Using the spin of an open shell in a 2-RDM bound: 7 electrons in 6 orbitals of the radical cation of acrylamide with its C3–O bond stretched to 2.15 Å

C₃H₅NO⁺, the radical cation of acrylamide (SMILES C=CC(N)=O, with its heavy atoms numbered from the left), with its C3–O bond stretched from 1.20 to 2.15 Å. Bond lengths in Å: C3–N 1.31. We keep 7 electrons in 6 delocalized ROHF/6-31G orbitals of the doublet, named by their main parts, and freeze the other 30. Filled in the mean field: 1 = π(C3–N) + p(O), 2 = π(C3–N) − p(O), 3 = σ(C3–O). Half filled: 4 = p′(O). Empty: 5 = σ*(C3–O), 6 = π*(C3–N).

H = Σ h_pq E_pq + ½ Σ (pq|rs)(E_pq E_rs − δ_qr E_ps), where E_pq = a_p†a_q + b_p†b_q, and a and b annihilate up and down electrons. Our bounds are for this finite model, defined by these rounded integrals, with h_pq = h_qp, (pq|rs) = (qp|rs) = (rs|pq) and all others zero. Repulsion integrals under 8 were replaced by their mean field. All energies are in millihartree.
h11 = −2744, h22 = −3212, h33 = −3195, h44 = −3608, h55 = −3020, h66 = −2234, h12 = 553, h13 = 31, h14 = −1, h16 = −53, h23 = 24, h24 = −1, h26 = −124, h35 = 461, h36 = 16, h45 = −1, h56 = −31
(11|11) = 411, (11|22) = 388, (11|33) = 339, (11|44) = 344, (11|55) = 357, (11|66) = 389, (22|22) = 523, (22|33) = 419, (22|44) = 571, (22|55) = 438, (22|66) = 291, (33|33) = 510, (33|44) = 489, (33|55) = 510, (33|66) = 365, (44|44) = 834, (44|55) = 509, (44|66) = 221, (55|55) = 536, (55|66) = 388, (66|66) = 540
(12|12) = 209, (13|13) = 13, (14|14) = 12, (15|15) = 12, (16|16) = 88, (23|23) = 15, (24|24) = 29, (25|25) = 17, (26|26) = 38, (34|34) = 20, (35|35) = 197, (36|36) = 21, (45|45) = 22, (56|56) = 22
(11|12) = 34, (11|16) = −43, (11|26) = −26, (22|12) = −148, (22|16) = −22, (22|26) = 13, (22|35) = −123, (22|36) = −8, (33|12) = −97, (33|13) = −13, (33|16) = 49, (33|23) = −9, (33|26) = 41, (33|35) = −23, (33|56) = 9, (44|12) = −255, (44|13) = −18, (44|26) = 44, (44|35) = −216, (44|36) = −9, (44|46) = −13, (44|56) = 17, (55|12) = −96, (55|13) = −14, (55|16) = 49, (55|23) = −9, (55|26) = 44, (55|35) = −26, (66|12) = 107, (66|15) = −9, (66|16) = 44, (66|26) = 12, (66|35) = 132, (66|36) = 13, (66|56) = −10
(12|13) = 15, (12|16) = −36, (12|26) = −50, (12|35) = 135, (12|56) = −15, (13|16) = −8, (13|25) = 12, (13|36) = 9, (13|56) = 9, (14|24) = −19, (15|16) = −9, (15|23) = 11, (15|35) = −12, (16|26) = 54, (16|35) = 37, (16|36) = 9, (23|25) = −13, (25|35) = −10, (34|45) = −20, (35|36) = 12, (35|56) = −11, (36|56) = 19

How cheaply can we narrow the window on the energy E of the lowest doublet, and how much comes from its spin alone? The variational 2-RDM (two-electron reduced density matrix) lower bound, or bootstrap, is a semidefinite program. Its unknowns are the one- and two-body moments (expectation values), and it minimizes ⟨H⟩ under conditions that the true state meets. The moments that it finds, the minimizer, need not be those of any state. They can be taken real, and averaged over spin rotations. For an open shell, averaging over rotations makes the program smaller but the bound weaker. We start with the sum rules ⟨N⟩ = 7, ⟨E_pq N⟩ = 7⟨E_pq⟩ and ⟨S²⟩ = ¾, and with ⟨O†O⟩ ≥ 0 for every O that removes two electrons (the P condition), adds two (Q) or moves one (G). Our plan from the start is to take the state with Sz = S in place of the average over rotations. In the first step we compare that with some cheap conditions, and then we set a target for the gap. At each later step we try further conditions, going on to larger ones, up to a limit, if none gains much. We shortlist them by their results, and from that list keep the cheapest that meets the target, or else the cheapest that gains at least half as much as the best.

For orbital 1, say, α1 = a1†a1, β1 = b1†b1, α1′ = 1 − α1, n1 = E11, m1 = 2 − n1, q1 = n1 − 1, S1 is its spin, and s1 and d1 project on single and double occupation. A configuration lists the number of electrons in each orbital. The upper bound comes from a trial state, here the lowest doublet eigenvector, at −13699.86. Its main configurations, with their weights rounded down, are 222100 85.6%, 220120 8.3%, 221110 2.6%, 022102 0.88%, 112102 0.78%, 122101 0.45%. Numbers are computed in floating point unless they are called proved. Proved bounds are rounded outwards. Unproved energies and gains can be off by 1 in their last digit, as we round them so that they add up. Working uses the printed numbers, an expectation value given without working uses the unrounded moments, and a 0 may be a small number rounded.

Step 1. P, Q and G give −13714.03, which leaves a gap of 14.17. We show a few of the moments, rounded, in units of 10⁻³. We mostly pick ones that differ a lot from the trial state's, or that a test below depends on.
moment | meaning | trial state | minimizer
d6 | π*(C3–N) doubly occupied | 22 | 31
m2 | holes in orbital 2 | 16 | 255
q4 | excess electrons in p′(O) | 0 | 291
s4 | p′(O) singly occupied | 1000 | 699
S1·S6 | spin correlation of orbital 1 and π*(C3–N) | −6 | −18
E21 | an electron from orbital 1 to orbital 2 | −20 | 117
E61E53 | electrons from orbital 1 to π*(C3–N) and from σ(C3–O) to σ*(C3–O) | −110 | −197
Against the trial state, the minimizer changes the terms of H that move no electrons by +81.5. Among the others, it saves most on moving an electron from orbital 1 to orbital 2 (−59.7).

In this step we search separately for inequalities that involve the total spin, and reserve up to two numbered tests for them, even if other kinds of test promise more. To find the other numbered tests, we scan thousands of simple inequalities and equations at the minimizer, and pick a few that it breaks, favouring short ones with a large estimated gain.

(1) While π*(C3–N) holds one electron, the other orbitals have spin 0 or 1, to make ½ in all. Then S6·S = ½(S² + S6² − (S − S6)²) is ¾ or −¼. So S6·S ≥ −¼ s6.
⟨S6·S⟩ = ⟨¾ s6 + S1·S6 + S2·S6 + S3·S6 + S4·S6 + S5·S6⟩ = ¾(18) + (−18) + (−10) + 4 + (−10) + (−3) = −23.5
⟨¼ s6 + S6·S⟩ = ¼(18) + (−23.5) = −19, which is impossible. The trial state gives 1.6.

(2) X = α1′ + β6 − α6 takes integer values, so X(X − 1) ≥ 0.
⟨½X(X − 1)⟩ = ⟨α6 − α1′α6 + α1′β6 − α6β6⟩ = 40 − 34 + 22 − 31 = −3, which is impossible. The trial state gives 1.2.

(3) The spin of π*(C3–N) can't pair fully with orbitals 1, 2 and 4 at once. They have spin j ≤ 3/2, and its product with a spin ½ is at least −(j + 1)/2. So S6·(S1 + S2 + S4) ≥ −(5/4) s6.
⟨(5/4) s6 + S1·S6 + S2·S6 + S4·S6⟩ = (5/4)(18) + (−18) + (−10) + (−10) = −15.5, which is impossible. The trial state gives 5.2. Mixing in 15.5/20.7 ≈ 75% of the trial state would repair it, so alone it can close at most that much of the gap.

Erdahl's T1 condition is ⟨O†O + OO†⟩ ≥ 0 for any sum O of products of three annihilators. The three-body terms cancel. T2 is like T1, but for products of a creator followed by two annihilators. T2′ extends T2 by letting each of its two squares add its own single annihilators, on any of the same orbitals, to O. Braces limit O to some orbitals. Three sets in braces give the orbitals for each of O's three factors. Doublet or quartet limits O to that spin. We can ask that a few orbitals have a positive reduced density matrix, with only the electron numbers and spins that the other orbitals can complete. Its higher moments are new unknowns, shared with any other condition on those orbitals.
A condition's cost is its number of Lagrange multipliers: one for an equation or inequality, and r(r + 1)/2 for each spin block with r rows, which makes 2034 for P, Q and G. Its least eigenvalue is that of its matrix at the current minimizer, in the moments' units, with a row for each distinct product of operators. Its gain is the rise in the bound when we add it and solve again. A density matrix has a row for each allowed state. Higher moments are chosen to make the least eigenvalue as large as possible, even where kept conditions share them.
Instead of averaging over rotations, we can take the member |ψ⟩ of the multiplet with Sz = S. Its up and down moments are then separate unknowns, the sum rules say that N↑ − 4, N↓ − 3 and S₊ = Σ a_p†b_p annihilate it, and each block has one change in Sz instead of one spin.
To search for good orbitals for a type of condition, we estimate the gains of many choices, solve with up to three of the most promising, and list the best. Other candidates may just take the orbitals of a numbered test. In all we solve with 13 conditions, and list 8.
condition | cost | least eigenvalue | gain
(1) alone | 1 | – | 0.24
(3) alone | 1 | – | 0.28
(2) for every choice of orbitals | 30 | – | 0.13
density matrix of {3,4,5} | 104 | −2.6 | 2.14
T2′ on {4}†{3,5}{1,3,5} | 142 | −17 | 0.34
quartet T1 | 210 | −11 | 0.78
T2 on {3,4,5} | 423 | −30 | 0.73
P, Q and G for Sz = S | 5772 | – | 7.05
Taking Sz = S gains most in this table, but we put a low cap on the others' cost. Adding all of T1 instead would gain 7.65 at a cost of 2695. As planned, we take Sz = S from now on, and the gap falls to 7.12. We set a target of 0.5.

Step 2. The unit is now 10⁻⁴.
moment | meaning | trial state | minimizer
q4 | excess electrons in p′(O) | 0 | 2881
s4 | p′(O) singly occupied | 9999 | 7080
α2 − β2 | spin density of orbital 2 | 5 | 2103
α4 − β4 | spin density of p′(O) | 9633 | 6703
E21 | an electron from orbital 1 to orbital 2 | −195 | 1149

(4) This tests the amplitude for moving an electron from orbital 1 to orbital 2 with the T1 operators u = b1a5b6, v = b2a5b6 and w = b1b2a3, writing (u,v) for ⟨u†v + vu†⟩.
(u,u) = ⟨β1α5β6 + β1′α5′β6′⟩ = ⟨β1′ − β1′α5 − β1′β6 + α5β6⟩ = 1083 − 303 − 348 + 178 = 610
(v,v) = ⟨β2α5β6 + β2′α5′β6′⟩ = ⟨β2′ − β2′α5 − β2′β6 + α5β6⟩ = 2306 − 361 − 238 + 178 = 1885
(w,w) = ⟨β1β2α3 + β1′β2′α3′⟩ = ⟨1 − β1′ − β2′ − α3′ + β1′β2′ + β1′α3′ + β2′α3′⟩ = 10000 − 1083 − 2306 − 1010 + 165 + 210 + 310 = 6286
(u,v) = ⟨−b2†b1 + b2†b1α5 + b2†b1β6⟩ = −1208 + 85 + (−9) = −1132
(u,w) = ⟨−a5†b6†b2a3⟩ = −311
(v,w) = ⟨a5†b6†b1a3⟩ = −648
For O = 10u + 6v + w, (O,O) = 100(610) + 36(1885) + 6286 + 120(−1132) + 20(−311) + 12(−648) = −14690, which is impossible. The trial state gives 5455. So alone it can close at most 14690/20145 ≈ 73% of the gap.

(5) In a doublet, the spins of σ(C3–O) and σ*(C3–O) are correlated equally along every axis, since 3 S3z S5z − S3·S5 has spin 2, which can't couple ½ to ½.
⟨3 S3z S5z − S3·S5⟩ = ⟨−½ α3′α5 + ½ β3′α5 + ½ α3′β5 + a3†b5†b3a5 − ½ β3′β5⟩ = −½(1006) + ½(1024) + ½(865) + (−12) − ½(968) = −54.5, which is impossible.

Spin-resolved P, Q and G count only the part of O|ψ⟩ whose spin equals its Sz = M ≥ 0. With O′ = [S₊, O] and O″ = [S₊, O′], its squared norm is ⟨O†O⟩ − ⟨O′†O′⟩/(2M + 2) + ⟨O″†O″⟩/(2(2M + 2)(2M + 3)). The quadrupole sum rules say that all two-body operators of spin 2 have zero expectation in a doublet.
We solve with 14 conditions, and list 10.
condition | cost | least eigenvalue | gain
(4) alone | 1 | – | 0.28
(4) with any coefficients | 6 | −108 | 0.29
T1 on {3,5,6} | 92 | −49 | 0.22
T2 on {3,6} | 116 | −20 | 0.01
quadrupole sum rules | 120 | – | 0.91
density matrix of {3,5,6} | 218 | – | 0.73
T1 on {6}{1,2,6}{3,5,6} | 292 | −127 | 1.29
spin-resolved P | 786 | −99 | 0.11
spin-resolved Q | 786 | −47 | 0.07
spin-resolved G | 3294 | −153 | 1.16
We keep the quadrupole sum rules, and the gap falls to 6.21.

Step 3.
moment | meaning | trial state | minimizer
s4 | p′(O) singly occupied | 9999 | 7412
m2q4 | holes in orbital 2 times excess electrons in p′(O) | 0 | 2082
α2 − β2 | spin density of orbital 2 | 5 | 1826
α4 − β4 | spin density of p′(O) | 9633 | 7044
E21 | an electron from orbital 1 to orbital 2 | −195 | 971

(6) This tests the amplitude for moving an electron from orbital 1 to orbital 2 with the T1 operators u = b1a5b6, v = b2a5b6, w = b1a3b6 and x = b2a3b6.
(u,u) = ⟨β1α5β6 + β1′α5′β6′⟩ = ⟨β1′ − β1′α5 − β1′β6 + α5β6⟩ = 564
(v,v) = ⟨β2α5β6 + β2′α5′β6′⟩ = ⟨β2′ − β2′α5 − β2′β6 + α5β6⟩ = 1667
(w,w) = ⟨β1α3β6 + β1′α3′β6′⟩ = ⟨β6 + β1′α3′ − β1′β6 − α3′β6⟩ = 140
(x,x) = ⟨β2α3β6 + β2′α3′β6′⟩ = ⟨β6 + β2′α3′ − β2′β6 − α3′β6⟩ = 306
(u,v) = ⟨−b2†b1 + b2†b1α5 + b2†b1β6⟩ = −1001
(u,w) = ⟨−a5†a3β1′ + a5†a3β6⟩ = 21
(u,x) = ⟨a5†b1†b2a3⟩ = −131
(v,w) = ⟨a5†b2†b1a3⟩ = −149
(v,x) = ⟨−a5†a3β2′ + a5†a3β6⟩ = 96
(w,x) = ⟨−b2†b1α3′ + b2†b1β6⟩ = −87
For O = 10u + 6v + 5w + 3x, (O,O) = 100(564) + 36(1667) + 25(140) + 9(306) + 120(−1001) + 100(21) + 60(−131) + 60(−149) + 36(96) + 30(−87) = −11308, which is impossible. The trial state gives 1439.

(7) This tests the amplitude for moving an electron from orbital 1 to orbital 2 with the T2 operators u = a5†b2b4, v = a3†b2b4, w = a5†b1b4 and x = a3†b1b4.
(u,u) = ⟨β2β4α5′ + β2′β4′α5⟩ = ⟨β4 − β2′β4 + β2′α5 − β4α5⟩ = 534
(v,v) = ⟨β2α3′β4 + β2′α3β4′⟩ = ⟨β2′ − β2′α3′ − β2′β4 + α3′β4⟩ = 99
(w,w) = ⟨β1β4α5′ + β1′β4′α5⟩ = ⟨β4 − β1′β4 + β1′α5 − β4α5⟩ = 1623
(x,x) = ⟨β1α3′β4 + β1′α3β4′⟩ = ⟨β1′ − β1′α3′ − β1′β4 + α3′β4⟩ = 251
(u,v) = ⟨a5†a3β2′ − a5†a3β4⟩ = 12
(u,w) = ⟨b2†b1β4 − b2†b1α5⟩ = 944
(u,x) = ⟨−a5†b1†b2a3⟩ = 131
(v,w) = ⟨−a5†b2†b1a3⟩ = 149
(v,x) = ⟨−b2†b1 + b2†b1α3′ + b2†b1β4⟩ = 31
(w,x) = ⟨a5†a3β1′ − a5†a3β4⟩ = 87
For O = 5u + 3v − 3w − 2x, (O,O) = 25(534) + 9(99) + 9(1623) + 4(251) + 30(12) − 30(944) − 20(131) − 18(149) − 12(31) + 12(87) = −2738, which is impossible. The trial state gives 199.

We solve with 31 conditions, and list 12. From a long list like this one we also drop some at random, but never the best of all.
condition | cost | least eigenvalue | gain
(6) alone | 1 | – | 0.26
(7) with any coefficients | 10 | −60 | 0.24
T2 on {3,6} | 116 | −4.9 | 0.00
T1 on {6}{1,2}{3,5} | 176 | −108 | 0.79
T2 on {3,5}†{4}{1,2} | 176 | −60 | 0.24
T1 on {6}{1,2,6}{3,5,6} | 292 | −118 | 1.16
spin-resolved Q | 786 | −14 | 0.09
spin-resolved P | 786 | −19 | 0.06
density matrices of {1,2,6}, {1,3,6}, {3,4,6} and {3,5,6} | 872 | – | 1.27
T1 on {1,2,3,5,6} | 2660 | −165 | 3.71
spin-resolved G | 3294 | −44 | 0.74
T2 on {1,2,3,4,5,6}†{3,5}{3,5,6} | 4764 | −144 | 1.37
We keep T1 on {1,2,3,5,6}, and the gap falls to 2.50.

Step 4.
moment | meaning | trial state | minimizer
q4 | excess electrons in p′(O) | 0 | 2524
s4 | p′(O) singly occupied | 9999 | 7457
α2 − β2 | spin density of orbital 2 | 5 | 1809
α4 − β4 | spin density of p′(O) | 9633 | 7127
E21 | an electron from orbital 1 to orbital 2 | −195 | 942
Against the trial state, the minimizer changes the terms of H that move no electrons by +59.42. Among the others, it saves most on moving an electron from orbital 1 to orbital 2 (−50.12).

We solve with 13 conditions, and list 10.
condition | cost | least eigenvalue | gain
T2′ on {1,2} | 216 | 19 | 0.00
spin-resolved P | 786 | −10 | 0.00
spin-resolved Q | 786 | −4.9 | 0.03
T2 on {1,4,6} | 1422 | −19 | 0.01
T1 on {2,3}{1,3,4,6}{1,3,4,6} | 1496 | −48 | 0.17
spin-resolved G | 3294 | −28 | 0.30
T2 on {1,2,4,6} | 8432 | −48 | 0.17
all of T1 | 8610 | −79 | 0.81
T2′ on {1,2,4,6} | 9912 | −52 | 0.24
T2′ on {2,3,4,5,6}†{1,2,6}{1,4,6} | 13586 | −69 | 0.36
We keep all of T1, and the gap falls to 1.69.

Step 5.
moment | meaning | trial state | minimizer
q4 | excess electrons in p′(O) | 0 | 1003
s4 | p′(O) singly occupied | 9999 | 8994
α2 − β2 | spin density of orbital 2 | 5 | 702
α4 − β4 | spin density of p′(O) | 9633 | 8651
E21 | an electron from orbital 1 to orbital 2 | −195 | 253

We solve with 11 conditions, and list 9.
condition | cost | least eigenvalue | gain
density matrix of {1,2,6} | 218 | – | 0.12
spin-resolved P | 786 | −0.47 | 0.01
spin-resolved Q | 786 | −4.8 | 0.02
density matrices of {1,2,3}, {1,2,4}, {1,2,5} and {1,2,6} | 872 | – | 0.12
T2′ on {1,2,6} | 1896 | −18 | 0.03
spin-resolved G | 3294 | −18 | 0.13
T2′ on {2,3,4,5,6}†{1,2,6}{1,4,6} | 13586 | −9.3 | 0.02
T2 on {1,2,3,5,6} | 33350 | −53 | 0.50
all of T2 | 102132 | −60 | 1.50
The last addition has cut the gain of T2′ on {2,3,4,5,6}†{1,2,6}{1,4,6} from 0.36 to 0.02. We keep all of T2, and the gap falls to 0.19.

That meets the target. All three spin-resolved conditions and the quadrupole sum rules, in place of our additions, would leave 5.39. Leaving out each addition in turn would lose 0.01, 0.00, 0.00 and 1.50. So all of T1, the costliest that the target can spare, could now be dropped, which would save 8610 and leave a gap of 0.19. For comparison, P, Q and G for Sz = S would leave 1.80 with all of T1 at a cost of 8610, or 0.22 with all of T2′ at a cost of 109632.

For the conditions that we kept, the Lagrange multipliers write H as a constant plus terms with nonnegative expectation values (a sum-of-squares certificate, too long to print). Rounding them and the trial state, checking in exact arithmetic and rounding the result outwards proves −13700.05 ≤ E ≤ −13699.85.
Evaluating the certificate in the trial state shows where the remaining gap is, rounded so as to add up: 0.01 in Q, 0.04 in G, 0.01 in all of T1 and 0.13 in all of T2. The other conditions have under 0.01 each.